Choosing N-representability conditions beyond P, Q and G: 10 electrons in 7 orbitals of the molecule OC=NS with its O–H5 bond stretched to 2.25 Å

The molecule CH₃NOS (SMILES OC=NS), with its O–H5 bond stretched from 0.97 to 2.25 Å. Bond lengths in Å: C–N 1.26. We keep 10 electrons in 7 delocalized RHF/6-31G orbitals, named by their main parts, and freeze the other 30. Filled in the mean field: 1 = sp(O), 2 = p(O) + π(C–N), 3 = sp(N), 4 = σ(O–H5), 5 = p(O) − π(C–N). Empty: 6 = σ*(O–H5), 7 = π*(C–N).

H = Σ h_pq E_pq + ½ Σ (pq|rs)(E_pq E_rs − δ_qr E_ps), where E_pq = a_p†a_q + b_p†b_q, and a and b annihilate up and down electrons. Our bounds are for this finite model, defined by these rounded integrals, with h_pq = h_qp, (pq|rs) = (qp|rs) = (rs|pq) and all others zero. Repulsion integrals under 12 were replaced by their mean field. All energies are in millihartree.
h11 = −5018, h22 = −4183, h33 = −3570, h44 = −4022, h55 = −3872, h66 = −3120, h77 = −3264, h14 = 80, h16 = −298, h25 = −544, h27 = 297, h34 = 20, h36 = −276, h46 = −938, h57 = 171
(11|11) = 844, (11|22) = 513, (11|33) = 219, (11|44) = 567, (11|55) = 422, (11|66) = 409, (11|77) = 308, (22|22) = 486, (22|33) = 308, (22|44) = 423, (22|55) = 430, (22|66) = 310, (22|77) = 411, (33|33) = 669, (33|44) = 266, (33|55) = 414, (33|66) = 232, (33|77) = 421, (44|44) = 502, (44|55) = 365, (44|66) = 417, (44|77) = 302, (55|55) = 453, (55|66) = 275, (55|77) = 427, (66|66) = 513, (66|77) = 234, (77|77) = 511
(12|12) = 62, (14|14) = 91, (15|15) = 51, (16|16) = 49, (17|17) = 14, (24|24) = 15, (25|25) = 165, (27|27) = 82, (34|34) = 42, (35|35) = 32, (36|36) = 21, (37|37) = 29, (45|45) = 13, (46|46) = 161, (57|57) = 115
(11|14) = −51, (11|16) = 79, (11|25) = 226, (11|27) = −74, (11|34) = 60, (11|36) = 29, (11|46) = 204, (11|57) = −121, (22|14) = −20, (22|16) = 36, (22|25) = 90, (22|36) = 32, (22|46) = 130, (22|57) = −64, (33|14) = 15, (33|25) = −111, (33|27) = −55, (33|34) = −112, (33|36) = 52, (33|57) = 136, (44|14) = −18, (44|16) = 30, (44|25) = 131, (44|27) = −42, (44|34) = 44, (44|36) = 12, (44|46) = 119, (44|57) = −67, (55|16) = 28, (55|27) = −46, (55|34) = −29, (55|36) = 39, (55|46) = 89, (55|57) = 26, (66|14) = 28, (66|25) = 81, (66|27) = −28, (66|34) = 53, (66|36) = −39, (66|46) = −37, (66|57) = −40, (77|16) = 13, (77|25) = −68, (77|27) = 37, (77|34) = −43, (77|36) = 37, (77|46) = 57, (77|57) = 18
(12|15) = 56, (12|17) = −28, (13|14) = 15, (14|16) = 43, (14|25) = −20, (14|46) = −32, (14|57) = 13, (15|17) = −26, (16|25) = 24, (16|46) = 36, (16|57) = −12, (23|35) = −17, (23|37) = −16, (25|27) = −36, (25|34) = 53, (25|46) = 80, (25|57) = −94, (27|46) = −17, (27|57) = −43, (34|36) = −18, (34|57) = −49, (35|37) = 29, (36|46) = 42, (46|57) = −49

How cheaply can we bound the energy E of the lowest singlet to within 1.5? The variational 2-RDM (two-electron reduced density matrix) lower bound, or bootstrap, is a semidefinite program. Its unknowns are the one- and two-body moments (expectation values), and it minimizes ⟨H⟩ under conditions that the true state meets. The moments that it finds, the minimizer, need not be those of any state. They can be taken real, and averaged over spin rotations and the changes of orbitals' signs that leave H unchanged. We start with the sum rules ⟨N⟩ = 10, ⟨E_pq N⟩ = 10⟨E_pq⟩ and ⟨S²⟩ = 0, and with ⟨O†O⟩ ≥ 0 for every O that removes two electrons (the P condition), adds two (Q) or moves one (G). At each step we try further conditions, going on to larger ones, up to a limit, if none gains much. We shortlist them by their results, and from that list keep the cheapest that meets the target, or else the cheapest that gains at least nine tenths as much as the best.

For orbital 1, say, α1 = a1†a1, β1 = b1†b1, α1′ = 1 − α1, n1 = E11, m1 = 2 − n1, S1 is its spin, and z1 and d1 project on zero and double occupation. A configuration lists the number of electrons in each orbital. The upper bound comes from a truncated configuration-interaction (CI) trial state, here multireference CISD (up to two electrons moved from 2222200, 2220220 or 2221210), at −23733.97. Its main configurations, with their weights rounded down, are 2222200 72.0%, 2220220 14.6%, 2221210 6.8%, 2222002 1.3%, 2211220 1.2%, 2122102 0.74%. We build several such states with the help of full CI, which is affordable here, and pick one with a small error. Full CI also guides the search, by showing how much is left to gain. Numbers are computed in floating point unless they are called proved. Proved bounds are rounded outwards. Unproved energies and gains can be off by 1 in their last digit, as we round them so that they add up. Working uses the printed numbers, an expectation value given without working uses the unrounded moments, and a 0 may be a small number rounded.

Step 1. P, Q and G give −23740.67, which leaves a gap of 6.70. We show a few of the moments, rounded, in units of 10⁻⁴. We mostly pick ones that differ a lot from the trial state's, or that a test below depends on.
moment | meaning | trial state | minimizer
m2n7 | holes in orbital 2 times electrons in π*(C–N) | 411 | 819
m5n6 | holes in orbital 5 times electrons in σ*(O–H5) | 322 | 1530
m5n7 | holes in orbital 5 times electrons in π*(C–N) | 1052 | 1377
n6n7 | electrons in σ*(O–H5) times electrons in π*(C–N) | 423 | 1658
S5·S6 | spin correlation of orbital 5 and σ*(O–H5) | −1 | −470
E72² | a pair from orbital 2 to π*(C–N) | −1298 | −2112
E64E75 | electrons from σ(O–H5) to σ*(O–H5) and from orbital 5 to π*(C–N) | 1082 | 1712
Against the trial state, the minimizer changes the terms of H that move no electrons by +6.1. Among the others, it saves most on moving a pair from orbital 2 to π*(C–N) (−6.7), then two electrons from σ(O–H5) and orbital 5 to σ*(O–H5) and π*(C–N) (−6.2), then an electron from σ(O–H5) to σ*(O–H5) (−3.1).
With K = n6 + n7 electrons excited, ⟨K(K − 1)⟩/⟨K⟩ would be 1 for double excitations alone. It is 0.98 in the trial state and 1.31 in the minimizer, whose excitations come in larger bunches.

To find the numbered tests, we scan thousands of simple inequalities at the minimizer, and pick a few that it breaks, favouring short ones with a large estimated gain.

(1) X = α5′ + β6 − α7 takes integer values, so X(X − 1) ≥ 0.
⟨½X(X − 1)⟩ = ⟨α7 + α5′β6 − α5′α7 − β6α7⟩ = 488 + 226 − 378 − 402 = −66, which is impossible. The trial state gives 85. Mixing in 66/151 ≈ 44% of the trial state would repair it, so alone it can close at most that much of the gap.

(2) X = m2 + m5 − n7, or 4 less the electrons in orbitals 2, 5 and 7, takes integer values, so X² ≥ X.
⟨X⟩ = ⟨m2 + m5 − n7⟩ = 475 + 1181 − 976 = 680
⟨X²⟩ = ⟨m2 + m5 + n7 + 2 z2 + 2 z5 + 2 d7 + 2 m2m5 − 2 m2n7 − 2 m5n7⟩ = 475 + 1181 + 976 + 2(144) + 2(213) + 2(411) + 2(420) − 2(819) − 2(1377) = 616
⟨½X(X − 1)⟩ = ½(616) − ½(680) = −32, which is impossible. The trial state gives 17.4.

Erdahl's T1 condition is ⟨O†O + OO†⟩ ≥ 0 for any sum O of products of three annihilators. The three-body terms cancel. T2 is like T1, but for products of a creator followed by two annihilators. Braces limit O to some orbitals. Three sets in braces give the orbitals for each of O's three factors. Doublet or quartet limits O to that spin. We can ask that a few orbitals have a positive reduced density matrix, with only the electron numbers and spins that the other orbitals can complete. Its higher moments are new unknowns, shared with any other condition on those orbitals.
A condition's cost is its number of Lagrange multipliers: one for an equation or inequality, and r(r + 1)/2 for each spin block with r rows, which makes 3724 for P, Q and G. Its least eigenvalue is that of its matrix at the current minimizer, in the moments' units, with a row for each distinct product of operators. Its gain is the rise in the bound when we add it and solve again. A density matrix has a row for each allowed state. Higher moments are chosen to make the least eigenvalue as large as possible, even where kept conditions share them.
To search for good orbitals for a type of condition, we estimate the gains of many choices, solve with up to three of the most promising, and list the best. Other candidates may just take the orbitals of a numbered test. In all we solve with 10 conditions, and list 8.
condition | cost | least eigenvalue | gain
(1) alone | 1 | – | 0.18
density matrix of {5,6,7} | 91 | −8.4 | 0.47
density matrix of {2,5,7} | 91 | −12 | 0.97
quartet T1 | 630 | 1.9 | 0.00
quartet T2 on {4,5,6,7}†{2,5,6,7}{4,5,6,7} | 820 | −99 | 1.19
T1 on {2,3,4,5,7} | 875 | −84 | 0.98
T1 on {2,4,5,6,7} | 875 | −82 | 0.74
T2 on {2,3,4,6,7}†{5,7}{2,5,7} | 940 | −137 | 0.93
We keep quartet T2 on {4,5,6,7}†{2,5,6,7}{4,5,6,7}, and the gap falls to 5.51.

Step 2. The unit is now 10⁻⁵.
moment | meaning | trial state | minimizer
n6n7 | electrons in σ*(O–H5) times electrons in π*(C–N) | 4233 | 13589
S3·S6 | spin correlation of sp(N) and σ*(O–H5) | −4 | −260
S5·S6 | spin correlation of orbital 5 and σ*(O–H5) | −15 | −1261
E43 | an electron from sp(N) to σ(O–H5) | −6537 | −6194
E64E75 | electrons from σ(O–H5) to σ*(O–H5) and from orbital 5 to π*(C–N) | 10819 | 15830
⟨K(K − 1)⟩/⟨K⟩ is 1.28, against 0.98 in the trial state.

(3) This tests the amplitude for moving an electron from sp(N) to σ(O–H5) with the T2 operators u = b3†a3a6, v = b3†a4a6 and w = b4†a3a6, writing (u,v) for ⟨u†v + vu†⟩.
(u,u) = ⟨α3β3′α6 + α3′β3α6′⟩ = ⟨α3′ − α3′β3′ − α3′α6 + β3′α6⟩ = 975 − 206 − 948 + 774 = 595
(v,v) = ⟨β3′α4α6 + β3α4′α6′⟩ = ⟨α4′ − β3′α4′ + β3′α6 − α4′α6⟩ = 19871 − 669 + 774 − 19854 = 122
(w,w) = ⟨α3β4′α6 + α3′β4α6′⟩ = ⟨α3′ − α3′β4′ − α3′α6 + β4′α6⟩ = 975 − 669 − 948 + 16219 = 15577
(u,v) = ⟨−a4†a3 + a4†a3β3′ + a4†a3α6⟩ = −(−3097) + (−194) + (−3118) = −215
(u,w) = ⟨b4†b3α3′ − b4†b3α6⟩ = −194 − (−3327) = 3133
(v,w) = ⟨−a4†b4†b3a3⟩ = −640
For O = 6u + 3v − w, (O,O) = 36(595) + 9(122) + 15577 + 36(−215) − 12(3133) − 6(−640) = −3401, which is impossible. The trial state gives 1164. So alone it can close at most 3401/4565 ≈ 75% of the gap.

We solve with 13 conditions, and list 8.
condition | cost | least eigenvalue | gain
(3) alone | 1 | – | 0.05
quartet T2 on {3,6}†{2,4,6}{3,4,6} | 78 | −116 | 0.13
T1 on {5}{1,3,4,6}{1,3,4,6} | 157 | −674 | 0.28
(3) for every choice of orbitals | 210 | – | 0.05
T2 on {2,5,7}†{2,5}{2,7} | 276 | −200 | 0.14
doublet T2 on {2,5,7}†{5,7}{2,5,7} | 300 | −498 | 0.19
density matrix of {2,5,6,7} | 507 | −94 | 0.82
T1 on {2,3,4,5,7} | 875 | −202 | 0.37
We keep the density matrix of {2,5,6,7}, and the gap falls to 4.69.

Step 3. The unit is now 10⁻⁴.
moment | meaning | trial state | minimizer
z3 | sp(N) empty | 8 | 21
n6n7 | electrons in σ*(O–H5) times electrons in π*(C–N) | 423 | 699
S3·S6 | spin correlation of sp(N) and σ*(O–H5) | 0 | −32
S5·S6 | spin correlation of orbital 5 and σ*(O–H5) | −1 | −49
E64E75 | electrons from σ(O–H5) to σ*(O–H5) and from orbital 5 to π*(C–N) | 1082 | 1597

(4) X = β3′ + α6 − α3′ − α4′ takes integer values, so X(X − 1) ≥ 0.
⟨½X(X − 1)⟩ = ⟨α3′ + α4′ − α3′β3′ + α3′α4′ − β3′α4′ − α3′α6 + β3′α6 − α4′α6⟩ = 101 + 2018 − 21 + 1 − 68 − 100 + 79 − 2017 = −7, which is impossible. The trial state gives 0.3.

(5) This tests the amplitude for moving two electrons from sp(N) and σ(O–H5) to σ*(O–H5) with the T2 operators u = b3†a3a6, v = b3†a4a6, w = b6†a3a6 and x = b6†a3a4.
(u,u) = ⟨α3β3′α6 + α3′β3α6′⟩ = ⟨α3′ − α3′β3′ − α3′α6 + β3′α6⟩ = 59
(v,v) = ⟨β3′α4α6 + β3α4′α6′⟩ = ⟨α4′ − β3′α4′ + β3′α6 − α4′α6⟩ = 11
(w,w) = ⟨α3α6β6′ + α3′α6′β6⟩ = ⟨α6 − α3′α6 + α3′β6 − α6β6⟩ = 427
(x,x) = ⟨α3α4β6′ + α3′α4′β6⟩ = ⟨1 − α3′ − α4′ − β6 + α3′α4′ + α3′β6 + α4′β6⟩ = 7412
(u,v) = ⟨−a4†a3 + a4†a3β3′ + a4†a3α6⟩ = −21
(u,w) = ⟨b6†b3α3′ − b6†b3α6⟩ = −167
(u,x) = ⟨−a6†b6†b3a4⟩ = 693
(v,w) = ⟨−a4†b6†b3a3⟩ = 30
(v,x) = ⟨a6†b6†b3a3⟩ = −161
(w,x) = ⟨a6†a4 − a6†a4α3′ − a6†a4β6⟩ = −1628
For O = 20u + 7v + 4w − x, (O,O) = 400(59) + 49(11) + 16(427) + 7412 + 280(−21) + 160(−167) − 40(693) + 56(30) − 14(−161) − 8(−1628) = −4979, which is impossible. The trial state gives 1180.

T2′ extends T2 by letting each of its two squares add its own single annihilators, on any of the same orbitals, to O.
We solve with 29 conditions, and list 12. From a long list like this one we also drop some at random, but never the best of all.
condition | cost | least eigenvalue | gain
density matrix of {3,4,6} | 91 | −1.4 | 0.20
(4) for every choice of orbitals | 105 | – | 0.05
T2 on {3,4,6} | 423 | −12 | 0.19
T2′ on {3,4,6} | 606 | −12 | 0.19
T1 on {4,6}{2,5,7}{1,3,4,6} | 786 | −35 | 0.35
T1 on {2,3,4,5,7} | 875 | −13 | 0.26
quartet T2 on {2,3,5,6}†{2,4,5,6,7}{3,4,5,6,7} | 1830 | −21 | 0.49
T1 on {2,4,5,6,7}{2,4,5,6,7}{1,3,4,5,6,7} | 4560 | −36 | 0.52
T2 on {2,3,4,5,6,7}†{4,6}{3,5,6,7} | 4998 | −64 | 0.73
all of T1 | 6958 | −39 | 0.96
T2′ on {3,4,5,6,7} | 10455 | −79 | 0.92
T2 on {1,2,3,5,6,7}†{4,6}{1,2,3,5,6,7} | 11802 | −58 | 1.40
We keep T2 on {1,2,3,5,6,7}†{4,6}{1,2,3,5,6,7}, and the gap falls to 3.29.

Step 4.
moment | meaning | trial state | minimizer
m5 | holes in orbital 5 | 596 | 761
m5n6 | holes in orbital 5 times electrons in σ*(O–H5) | 322 | 537
S5·S6 | spin correlation of orbital 5 and σ*(O–H5) | −1 | −78
E72² | a pair from orbital 2 to π*(C–N) | −1298 | −1581
E75² | a pair from orbital 5 to π*(C–N) | −2545 | −2728
Against the trial state, the minimizer changes the terms of H that move no electrons by +6.6. Among the others, it saves most on moving a pair from orbital 2 to π*(C–N) (−2.3), then a pair from orbital 5 to π*(C–N) (−2.1), then two electrons from sp(N) and orbital 5 to σ(O–H5) and π*(C–N) (−1.5).

condition | cost | least eigenvalue | gain
quartet T2 on {1,2,3,4}†{1,3,4,5,6,7}{2,3,4,5,6,7} | 3570 | −2.3 | 0.03
all of T1 | 6958 | −12 | 0.32
T2′ on {2,3,4,5,6,7}†{2,3,4,5,7}{2,3,4,5,6,7} | 28848 | −44 | 1.09
We keep T2′ on {2,3,4,5,6,7}†{2,3,4,5,7}{2,3,4,5,6,7}, and the gap falls to 2.20.

Step 5.
moment | meaning | trial state | minimizer
m5 | holes in orbital 5 | 596 | 695
n6 | electrons in σ*(O–H5) | 4231 | 4351
S5·S6 | spin correlation of orbital 5 and σ*(O–H5) | −1 | −41
E52 | an electron from orbital 2 to orbital 5 | 274 | 261
E75² | a pair from orbital 5 to π*(C–N) | −2545 | −2651

condition | cost | least eigenvalue | gain
quartet T1 | 630 | 4.2 | 0.00
all of T1 | 6958 | −6.8 | 0.12
quartet T2 | 10878 | −4.1 | 0.11
doublet T2 on {1,3,4,5,6,7}†{1,4,5,6}{1,2,3,4,5,6,7} | 28920 | −7.1 | 0.18
all of T2′ | 74781 | −17 | 0.67
We keep all of T2′, and the gap falls to 1.53.

We stop here, as the bound is within 0.3 of the exact energy.

These five additions cost 116758, and fall short of the target. Leaving out each addition in turn would lose 0.00, 0.00, 0.00, 0.00 and 0.67. For comparison, P, Q and G would leave 4.24 with all of T1 at a cost of 6958.

For the conditions that we kept, the Lagrange multipliers write H as a constant plus terms with nonnegative expectation values (a sum-of-squares certificate, too long to print). Rounding them and the trial state, checking in exact arithmetic and rounding the result outwards proves −23735.50 ≤ E ≤ −23733.96.
Evaluating the certificate in the trial state shows where the remaining gap is, rounded so as to add up: 0.08 in P, 0.28 in Q, 0.01 in G, 0.17 in the density matrix of {2,5,6,7} and 0.99 in all of T2′. The other conditions have under 0.01 each. Full CI gives −23735.22, so 1.25 of the gap is the trial state's own error.